Two-electron density-matrix bounds for septet CrH⁻ at 3.8 Å, (8e, 8o)

The bond is stretched from 1.91 to 3.8 Å. H is the Coulomb Hamiltonian of 8 electrons in the 8 natural orbitals of a ⁷A₁ CASSCF/cc-pVDZ solution, with 9 inner orbitals (5 a₁, 2 b₁, 2 b₂) kept full. This finite model is defined by its integrals in double precision, and its lower bounds say nothing about the continuum.

Orbitals (C2v labels; main atomic weights; outer means beyond the valence shells):
1 (a₁): σ; H 1s 76%, Cr 4s 12%, non-valence 12%
2 (a₁): Cr 4sσ
3 (a₁), 4 (a₂): Cr 3dδ
5 (b₁), 6 (b₂): Cr 3dπ
7 (a₁): Cr 3dσ
8 (a₁): outer σ

The determinant Φ with occupations |21111110⟩ and unpaired spins up lies at −1043.8392 hartree. E is H's lowest septet eigenvalue, in millihartree (mEh) from there, and −E will be called the correlation energy. How closely does each positivity condition bound E, and what does it forbid?

Energy bounds are rounded outwards (lower ones down, upper ones up). The gaps and percentages that follow come from the printed numbers, and are rounded up where marked ≤.

⟨H⟩ is linear in the one- and two-electron density matrices (the moments), so its minimum under conditions that every state obeys is a lower bound, here certified in interval arithmetic. The minimizing moments are called the optimum. With annihilators a, occupations n = a†a and their total N, ⟨B†B⟩ ≥ 0 for any linear combination B of monomials aa (D), a†a† (Q) or a†a (G). With S_z = S = 3, the sum rules are ⟨X(N↑ − 7)⟩ = ⟨X(N↓ − 1)⟩ = ⟨XS₊⟩ = 0 for X = 1 or a†a. They fix 21 ↑↑, 7 ↑↓ and 0 ↓↓ electron pairs, and 0, 7 and 21 hole pairs. The 912 distinct moments fill blocks of these sizes.
operators | A₁ | A₂ | B₁ | B₂
D, Q, ΔS_z = 0 | 28 | 12 | 12 | 12
D, Q, ΔS_z = ±1 | 10 | 6 | 6 | 6
G, ΔS_z = 0 | 56 | 24 | 24 | 24
G, ΔS_z = ±1 | 28 | 12 | 12 | 12

H couples Φ by V = 106 mEh to a function with occupations |01111112⟩ that lies Δ = 488 above it, so those two alone reach about Δ/2 − √(V² + Δ²/4) = −22. Full CI (27 ⁷A₁ functions) gives a state Ψ with the leading weights |21111110⟩ 0.943, |01111112⟩ 0.044, |02111111⟩ 0.0084, |10111112⟩ 0.0024, |11111111⟩ 0.0016, |20111111⟩ 0.00046 and occupations 1.891, 1.006, 1.000, 1.000, 1.000, 1.000, 1.000, 0.103. Ψ proves E ≤ −28.5164 and is numerically exact, so a lower bound's gap to that is its own slack.

In the ladder, Pauli caps each spin orbital at one electron. An eigenvalue is the least value of a condition's mean square over B with coefficients of norm 1, and the last column has those below −10⁻⁵ of the next two conditions, at each optimum.
conditions | E ≥ | gap | gap over −E | seconds | eigenvalues
D | −3727 | 3698.4836 | 12970% | 0.3 | Q −3.0, G −13
D+Pauli | −2010 | 1981.4836 | 6949% | 0.5 | Q −1.0, G −4.6
DQ | −393 | 364.4836 | 1278% | 0.6 | G −0.67
DG | −28.5165 | 0.0001 | ≤ 0.00036% | 1.1 | –
DQG | −28.5165 | 0.0001 | ≤ 0.00036% | 1.1 | –

D alone lets orbital 1 [σ] hold 3.17 electrons, and Pauli closes 46% of the D gap.

The D+Pauli optimum violates Q, for example on orbitals 1 [σ] and 8 [outer σ]. For B = a†₁↑a†₈↑, B†B = (1−n₁↑)(1−n₈↑) = 1 − n₁↑ − n₈↑ + n₁↑n₈↑ has the rounded mean 0.000 in Ψ, but −1.000 in that optimum. In all, Q closes 82% of the D+Pauli gap. Imposing this inequality alone gives E ≥ −1512, or 31% of the gain from Q. All of Q on these 2 orbitals gives E ≥ −1190, or 51% of that gain.

The DQ optimum violates G, for example on orbitals 2 [Cr 4sσ] and 7 [Cr 3dσ]. For B = a†₇↑a₂↓, B†B = n₂↓(1−n₇↑) = n₂↓ − n₂↓n₇↑ has the rounded mean 0.000 in Ψ, but −0.217 in that optimum. In all, G closes 99.99997% of the DQ gap. Imposing this inequality alone gains next to nothing. All of G on these 2 orbitals gains next to nothing.

The optima's moments, here and above, are uncertified. In this selection, n with no arrow counts both spins, and S is an orbital's spin.
rounded mean of | Ψ | DQG | DQ
n₁ | 1.891 | 1.891 | 1.000
n₂ | 1.006 | 1.006 | 1.000
n₃, n₄, n₅, n₆, n₇ | 1.000 | 1.000 | 1.000
n₈ | 0.103 | 0.103 | 1.000
a†₈↑a†₈↓a₁↓a₁↑ | −0.204 | −0.204 | 0.000
S₃·S₄ | 0.250 | 0.250 | 0.213
S₂·S₃ | 0.246 | 0.246 | −0.009

So −28.5165 ≤ E ≤ −28.5164.